From DQG towards DQG+T1+T2, one inequality at a time: the methaniminyl radical (H₂CN) with C–N at 1.8 Å, (7e, 6o)

The model geometry is planar C2v, with these bond lengths in Å: C–N 1.24; each C–H 1.11. Angle: H1–C–H2 117°. From there C–N is set to 1.8 Å, the pieces moving rigidly. H is the Coulomb Hamiltonian of 7 electrons in the 6 natural orbitals of a ²B₂ CASSCF/cc-pVDZ solution, with 4 inner orbitals (3 a₁, 1 b₂) kept full. This finite model is defined by its integrals in double precision, and its lower bounds say nothing about the continuum.

Orbitals (C2v labels; main atomic weights):
1 (a₁): N 2s
2 (a₁): σ(C–N); N 2p 53%, C 2p 35%
3 (b₁): π(C–N); N 2p 54%, C 2p 45%
4 (b₂): N 2p
5 (b₁): π*(C–N); C 2p 54%, N 2p 46%
6 (a₁): σ*(C–N); N 2p 44%, C 2p 34%

The determinant Φ with occupations |222100⟩ and unpaired spins up lies at −93.2269 hartree. E is H's lowest doublet eigenvalue, in millihartree (mEh) from there, and −E will be called the correlation energy. Starting from the DQG lower bound, how much does each short violated inequality of type T1 or T2 buy?

Energy bounds are rounded outwards (lower ones down, upper ones up). The gaps and percentages that follow come from the printed numbers.

⟨H⟩ is linear in the one- and two-electron density matrices (the moments), so its minimum under conditions that every state obeys is a lower bound, here certified in interval arithmetic. The minimizing moments are called the optimum. With annihilators a, occupations n = a†a and their total N, ⟨B†B⟩ ≥ 0 for any linear combination B of monomials aa (D), a†a† (Q) or a†a (G). For aaa (T1) or a†aa (T2), the three-electron terms cancel in ⟨B†B + BB†⟩ ≥ 0. With S_z = S = 1/2, the sum rules are ⟨X(N↑ − 4)⟩ = ⟨X(N↓ − 3)⟩ = ⟨XS₊⟩ = 0 for X = 1 or a†a.

Full CI (49 ²B₂ functions) gives a state Ψ with the leading weights |222100⟩ 0.726, |220120⟩ 0.117, |221110⟩ 0.081, |211111⟩ 0.031, |202102⟩ 0.019, |200122⟩ 0.0091 and occupations 1.996, 1.894, 1.627, 1.000, 0.375, 0.108. Ψ proves E ≤ −163.979 and is numerically exact, so a lower bound's gap to that is its own slack. DQG gives E ≥ −173.50, a gap of 5.8% of the correlation energy, and DQG+T1+T2 gives E ≥ −164.813 (0.51%, in 2.5 s). Each step below finds a few monomials that expose a violation in the last optimum, imposes the condition on all their combinations (a small block of its matrix), and minimizes again. Progress is given as a share of the way from DQG to DQG+T1+T2. Moments are uncertified, and those of the DQG optimum include the occupations 1.992, 1.887, 1.632, 1.003, 0.371, 0.115.

Step 1. The optimum violates T1 on orbitals 2 [σ(C–N)], 3 [π(C–N)], 5 [π*(C–N)] and 6 [σ*(C–N)]. Take B₁ = a₆↓a₅↓a₂↑ and B₂ = a₅↓a₅↑a₃↓ (braces are anticommutators).
rounded mean of | Ψ | DQG
{B₁†, B₁} = n₂↑n₅↓n₆↓ + (1−n₂↑)(1−n₅↓)(1−n₆↓) = 1 − n₂↑ − n₅↓ − n₆↓ + n₂↑n₅↓ + n₂↑n₆↓ + n₅↓n₆↓ | 0.003 | 0.003
{B₂†, B₂} = n₃↓n₅↑n₅↓ + (1−n₃↓)(1−n₅↑)(1−n₅↓) | 0.002 | 0.000
{B₁†, B₂} = −[n₅↓ + (1−n₅↓)]a†₂↑a†₆↓a₅↑a₃↓ = −a†₂↑a†₆↓a₅↑a₃↓ | −0.001 | −0.007
In the last column B₂ has a mean square of about zero, which by Cauchy–Schwarz leaves no room for such a cross term. For B = B₁ + B₂, ⟨B†B + BB†⟩ = 0.003 + 0.000 − 2×0.007 = −0.011, against 0.003 in Ψ. Then E ≥ −173.39, up by 0.11, and 1.3% of the way.

Step 2. The optimum violates T1 on orbitals 2 [σ(C–N)], 3 [π(C–N)], 5 [π*(C–N)] and 6 [σ*(C–N)]. Take B₁ = a₆↓a₆↑a₃↓ and B₂ = a₆↓a₅↑a₂↓.
rounded mean of | Ψ | after step 1
{B₁†, B₁} = n₃↓n₆↑n₆↓ + (1−n₃↓)(1−n₆↑)(1−n₆↓) = 1 − n₃↓ − n₆↑ − n₆↓ + n₃↓n₆↑ + n₃↓n₆↓ + n₆↑n₆↓ | 0.205 | 0.212
{B₂†, B₂} = n₂↓n₅↑n₆↓ + (1−n₂↓)(1−n₅↑)(1−n₆↓) | 0.016 | 0.003
{B₁†, B₂} = [n₆↓ + (1−n₆↓)]a†₃↓a†₆↑a₅↑a₂↓ = a†₃↓a†₆↑a₅↑a₂↓ | −0.050 | −0.041
In the last column the cross term's size exceeds the Cauchy–Schwarz limit √(0.212×0.003) = 0.025. For B = B₁ + 4B₂, ⟨B†B + BB†⟩ = 0.212 + 16×0.003 − 8×0.041 = −0.068, against 0.061 in Ψ. Then E ≥ −173.32, up by 0.07, and 2.1% of the way.

Step 3. The optimum violates T1 on orbitals 2 [σ(C–N)], 4 [N 2p] and 6 [σ*(C–N)]. Take B₁ = a₄↓a₂↓a₂↑ and B₂ = a₆↓a₄↑a₂↓.
rounded mean of | Ψ | after step 2
{B₁†, B₁} = n₂↑n₂↓n₄↓ + (1−n₂↑)(1−n₂↓)(1−n₄↓) = 1 − n₂↑ − n₂↓ − n₄↓ + n₂↑n₂↓ + n₂↑n₄↓ + n₂↓n₄↓ | 0.0843 | 0.0877
{B₂†, B₂} = n₂↓n₄↑n₆↓ + (1−n₂↓)(1−n₄↑)(1−n₆↓) | 0.0138 | 0.0066
{B₁†, B₂} = −[n₂↓ + (1−n₂↓)]a†₂↑a†₄↓a₆↓a₄↑ = −a†₂↑a†₄↓a₆↓a₄↑ | −0.0313 | −0.0327
In the last column the cross term's size exceeds the Cauchy–Schwarz limit √(0.0877×0.0066) = 0.0241. For B = B₁ + 2B₂, ⟨B†B + BB†⟩ = 0.0877 + 4×0.0066 − 4×0.0327 = −0.0167, against 0.0143 in Ψ. Then E ≥ −173.18, up by 0.14, and 3.7% of the way.

Step 4. The optimum violates T2 on orbitals 2 [σ(C–N)], 3 [π(C–N)], 5 [π*(C–N)] and 6 [σ*(C–N)]. Take B₁ = a†₂↑a₃↓a₃↑, B₂ = a†₆↑a₅↑a₃↓ and B₃ = a†₆↑a₅↓a₃↑.
rounded mean of | Ψ | after step 3
{B₁†, B₁} = (1−n₂↑)n₃↑n₃↓ + n₂↑(1−n₃↑)(1−n₃↓) = n₂↑ − n₂↑n₃↑ − n₂↑n₃↓ + n₃↑n₃↓ | 0.140 | 0.144
{B₂†, B₂} = n₃↓n₅↑(1−n₆↑) + (1−n₃↓)(1−n₅↑)n₆↑ | 0.034 | 0.036
{B₃†, B₃} = n₃↑n₅↓(1−n₆↑) + (1−n₃↑)(1−n₅↓)n₆↑ | 0.018 | 0.018
{B₁†, B₂} = −[n₃↓ + (1−n₃↓)]a†₃↑a†₆↑a₅↑a₂↑ = −a†₃↑a†₆↑a₅↑a₂↑ | 0.051 | 0.063
{B₁†, B₃} = [n₃↑ + (1−n₃↑)]a†₃↓a†₆↑a₅↓a₂↑ = a†₃↓a†₆↑a₅↓a₂↑ | −0.008 | −0.020
{B₂†, B₃} = [(1−n₆↑) + n₆↑]a†₃↓a†₅↑a₅↓a₃↑ = a†₃↓a†₅↑a₅↓a₃↑ | 0.009 | 0.012
For B = B₁ − 2B₂ + 2B₃, the last column gives ⟨B†B + BB†⟩ = 0.144 + 4×0.036 + 4×0.018 − 4×0.063 − 4×0.020 − 8×0.012 = −0.068, against 0.040 in Ψ. Then E ≥ −172.88, up by 0.30, and 7.1% of the way.

Step 5. The optimum violates T1 on orbitals 2 [σ(C–N)], 3 [π(C–N)] and 6 [σ*(C–N)]. Take B₁ = a₆↓a₃↑a₂↓ and B₂ = a₆↑a₃↓a₂↓.
rounded mean of | Ψ | after step 4
{B₁†, B₁} = n₂↓n₃↑n₆↓ + (1−n₂↓)(1−n₃↑)(1−n₆↓) = 1 − n₂↓ − n₃↑ − n₆↓ + n₂↓n₃↑ + n₂↓n₆↓ + n₃↑n₆↓ | 0.013 | 0.004
{B₂†, B₂} = n₂↓n₃↓n₆↑ + (1−n₂↓)(1−n₃↓)(1−n₆↑) | 0.004 | 0.001
{B₁†, B₂} = [n₂↓ + (1−n₂↓)]a†₃↑a†₆↓a₆↑a₃↓ = a†₃↑a†₆↓a₆↑a₃↓ | 0.004 | 0.007
In the last column the cross term's size exceeds the Cauchy–Schwarz limit √(0.004×0.001) = 0.002. For B = B₁ − B₂, ⟨B†B + BB†⟩ = 0.004 + 0.001 − 2×0.007 = −0.009, against 0.009 in Ψ. Then E ≥ −172.79, up by 0.09, and 8.2% of the way.

Step 6. The optimum violates T2 on orbitals 2 [σ(C–N)], 5 [π*(C–N)] and 6 [σ*(C–N)]. Take B₁ = a†₅↓a₆↓a₂↓ and B₂ = a†₅↑a₆↓a₂↑.
rounded mean of | Ψ | after step 5
{B₁†, B₁} = n₂↓(1−n₅↓)n₆↓ + (1−n₂↓)n₅↓(1−n₆↓) = n₅↓ − n₂↓n₅↓ + n₂↓n₆↓ − n₅↓n₆↓ | 0.0137 | 0.0059
{B₂†, B₂} = n₂↑(1−n₅↑)n₆↓ + (1−n₂↑)n₅↑(1−n₆↓) | 0.0055 | 0.0008
{B₁†, B₂} = −[n₆↓ + (1−n₆↓)]a†₂↓a†₅↑a₅↓a₂↑ = −a†₂↓a†₅↑a₅↓a₂↑ | −0.0037 | −0.0064
In the last column the cross term's size exceeds the Cauchy–Schwarz limit √(0.0059×0.0008) = 0.0022. For B = B₁ + B₂, ⟨B†B + BB†⟩ = 0.0059 + 0.0008 − 2×0.0064 = −0.0061, against 0.0118 in Ψ. Then E ≥ −172.75, up by 0.04, and 8.6% of the way.

Step 7. The optimum violates T1 on orbitals 2 [σ(C–N)], 3 [π(C–N)], 5 [π*(C–N)] and 6 [σ*(C–N)]. Take B₁ = a₅↓a₅↑a₂↓, B₂ = a₆↓a₅↑a₃↓ and B₃ = a₆↓a₅↓a₃↑.
rounded mean of | Ψ | after step 6
{B₁†, B₁} = n₂↓n₅↑n₅↓ + (1−n₂↓)(1−n₅↑)(1−n₅↓) = 1 − n₂↓ − n₅↑ − n₅↓ + n₂↓n₅↑ + n₂↓n₅↓ + n₅↑n₅↓ | 0.1442 | 0.1427
{B₂†, B₂} = n₃↓n₅↑n₆↓ + (1−n₃↓)(1−n₅↑)(1−n₆↓) | 0.0339 | 0.0420
{B₃†, B₃} = n₃↑n₅↓n₆↓ + (1−n₃↑)(1−n₅↓)(1−n₆↓) | 0.0152 | 0.0152
{B₁†, B₂} = [n₅↑ + (1−n₅↑)]a†₂↓a†₅↓a₆↓a₃↓ = a†₂↓a†₅↓a₆↓a₃↓ | −0.0517 | −0.0641
{B₁†, B₃} = −[n₅↓ + (1−n₅↓)]a†₂↓a†₅↑a₆↓a₃↑ = −a†₂↓a†₅↑a₆↓a₃↑ | 0.0072 | 0.0177
{B₂†, B₃} = [n₆↓ + (1−n₆↓)]a†₃↓a†₅↑a₅↓a₃↑ = a†₃↓a†₅↑a₅↓a₃↑ | 0.0090 | 0.0111
For B = B₁ + 2B₂ − 2B₃, the last column gives ⟨B†B + BB†⟩ = 0.1427 + 4×0.0420 + 4×0.0152 − 4×0.0641 − 4×0.0177 − 8×0.0111 = −0.0445, against 0.0330 in Ψ. Then E ≥ −172.65, up by 0.10, and 9.8% of the way.

Step 8. The optimum violates T2 on orbitals 2 [σ(C–N)], 4 [N 2p] and 6 [σ*(C–N)]. Take B₁ = a†₄↓a₆↓a₆↑ and B₂ = a†₄↑a₆↑a₂↑.
rounded mean of | Ψ | after step 7
{B₁†, B₁} = (1−n₄↓)n₆↑n₆↓ + n₄↓(1−n₆↑)(1−n₆↓) = n₄↓ − n₄↓n₆↑ − n₄↓n₆↓ + n₆↑n₆↓ | 0.085 | 0.091
{B₂†, B₂} = n₂↑(1−n₄↑)n₆↑ + (1−n₂↑)n₄↑(1−n₆↑) | 0.013 | 0.008
{B₁†, B₂} = −[n₆↑ + (1−n₆↑)]a†₄↑a†₆↓a₄↓a₂↑ = −a†₄↑a†₆↓a₄↓a₂↑ | −0.031 | −0.033
In the last column the cross term's size exceeds the Cauchy–Schwarz limit √(0.091×0.008) = 0.027. For B = B₁ + 3B₂, ⟨B†B + BB†⟩ = 0.091 + 9×0.008 − 6×0.033 = −0.035, against 0.016 in Ψ. Then E ≥ −172.58, up by 0.07, and 11% of the way.

Some later steps, taken in the same way:
step | type | the block's lowest eigenvalue | E ≥ | of the way | gap over −E
10 | T1 | −0.0023 | −172.45 | 12% | 5.2%
15 | T1 | −0.0023 | −172.24 | 15% | 5.0%
20 | T2 | −0.0028 | −172.03 | 17% | 4.9%
30 | T1 | −0.0018 | −171.54 | 23% | 4.6%
40 | T1 | −0.0023 | −171.11 | 28% | 4.3%

At step 10, withdrawing the block of step 1, 2, 3, 4, 5, 6, 7 or 8 would cost 0.01, 0.19, 0.24, 0.23, 0.04, 0.15, 0.20 or 0.09 mEh. After step 40, the whole matrices still have an eigenvalue of −0.0067 in T1 and −0.011 in T2.